A Delsarte–Yudin test of the matrices of PGL(2, 5) as a ground state of 1/r⁴ on S²⁴

N = 120 classical particles lie on the unit sphere in ℝ²⁵, and r is the chord between two. The energy E sums 1/r⁴ over all 7140 pairs, and E₀ is its minimum. The candidate is the Möbius maps of the projective line over GF(5), as orthogonal 5×5 matrices on the vectors of zero sum, scaled to unit Frobenius norm.

Bounds are rounded outwards (lower ones down, upper ones up). Unlike other decimals, differences from a bound (also as percentages) use its printed value.

If g⁻¹g′ fixes j points, the inner product of g and g′ is (j − 1)/5. Besides the identity, the group has 50 elements with j = 0, 24 elements with j = 1, 45 elements with j = 2.

With t = x·y = 1 − r²/2, a pair has f(t) = 1/(2 − 2t)². The zonal polynomials of S²⁴ are P₁ = t, P₂ = (25t² − 1)/24, P₃ = (9t³ − t)/8, P₄ = (261t⁴ − 54t² + 1)/208, P₅ = (899t⁵ − 290t³ + 15t)/624, … Decimals are calculated from unrounded values, and then rounded.
t | partners n | f | P₂ | P₃ | P₄ | P₅
−1/5 | 50 | 25/144 | 0 | 2/125 | −29/8125 | −63/40625
0 | 24 | 1/4 | −1/24 | 0 | 1/208 | 0
1/5 | 45 | 25/64 | 0 | −2/125 | −29/8125 | 63/40625
So E/N = ½ Σ n f = 18581/1152. The candidate's structure factors S_k = 1 + Σ n P_k are S₁ = 0, S₂ = 0, S₃ = 27/25, S₄ = 2523/3250, S₅ = 8062/8125, so it's a 2-design. Any configuration's S_k are sums of squares, and for h = Σ c_k P_k,
2E/N = 120c₀ − h(1) + Σ n (f − h) + Σ_(k≥1) c_k S_k.
A bound needs h ≤ f and c₁, c₂, … ≥ 0.

Interpolating f at its own −1/5, −1/5, 0, 0, 1/5, 1/5 gives Newton coefficients 25/144, 125/432, 25/54, 275/432, 7375/6912, 23125/13824, and h = 8899/31104 + (193261/300672) P₁ + (16627/16704) P₂ + (219425/160704) P₃ + (251875/225504) P₄ + (300625/258912) P₅. It proves E₀/N ≥ 14.382, and misses the candidate by (c₃S₃ + c₄S₄ + c₅S₅)/2 ≈ 1.75.

In an ideal 3-design, the 119 partners would have Σt = −1, Σt² = 19/5, Σt³ = −1. Gauss quadrature puts them at the roots of 235t² + 60t − 7, that is at −0.3423, 0.087, with weights 26.45, 92.55. Let h touch f nearby. The divided differences of f at −1/3, −1/3, 1/10, 1/10 are
order 0: 9/64, 9/64, 25/81, 25/81
order 1: 27/128, 335/864, 500/729
order 2: 235/576, 2675/3888
order 3: 1675/2592
Newton's products expand as
t + 1/3 = 1/3 + P₁
(t + 1/3)² = 34/225 + (2/3) P₁ + (24/25) P₂
(t + 1/3)²(t − 1/10) = 13/1125 + (7/45) P₁ + (68/125) P₂ + (8/9) P₃
So h = 130663/466560 + (54443/93312) P₁ + (301/405) P₂ + (1675/2916) P₃. The slack f − h = (25/2592)(t + 1/3)²(t − 1/10)²(85 − 67t)/(1 − t)² is nonnegative on [−1, 1). Hence E₀/N ≥ (120c₀ − h(1))/2 = (120 × 130663/466560 − 3769/1728)/2, and
15.712 ≤ E₀/N ≤ 16.130.

These bounds differ by 0.418, which is 43% of the 0.977 saved over random positions. Of the slack, 6.3% comes from t = −1/5, 2.6% from t = 0, 16.6% from t = 1/5 and 74.5% from S₃. The candidate is not a ground state: numerical descent reaches a verified E/N ≤ 15.756, which is below the candidate's E/N by 0.373, or 89% of the gap. So 15.712 ≤ E₀/N ≤ 15.756.

Lower degrees give 14.6 (degree 1, contacts at −0.008) and 15.23 (degree 2, contacts at −1, 0.024).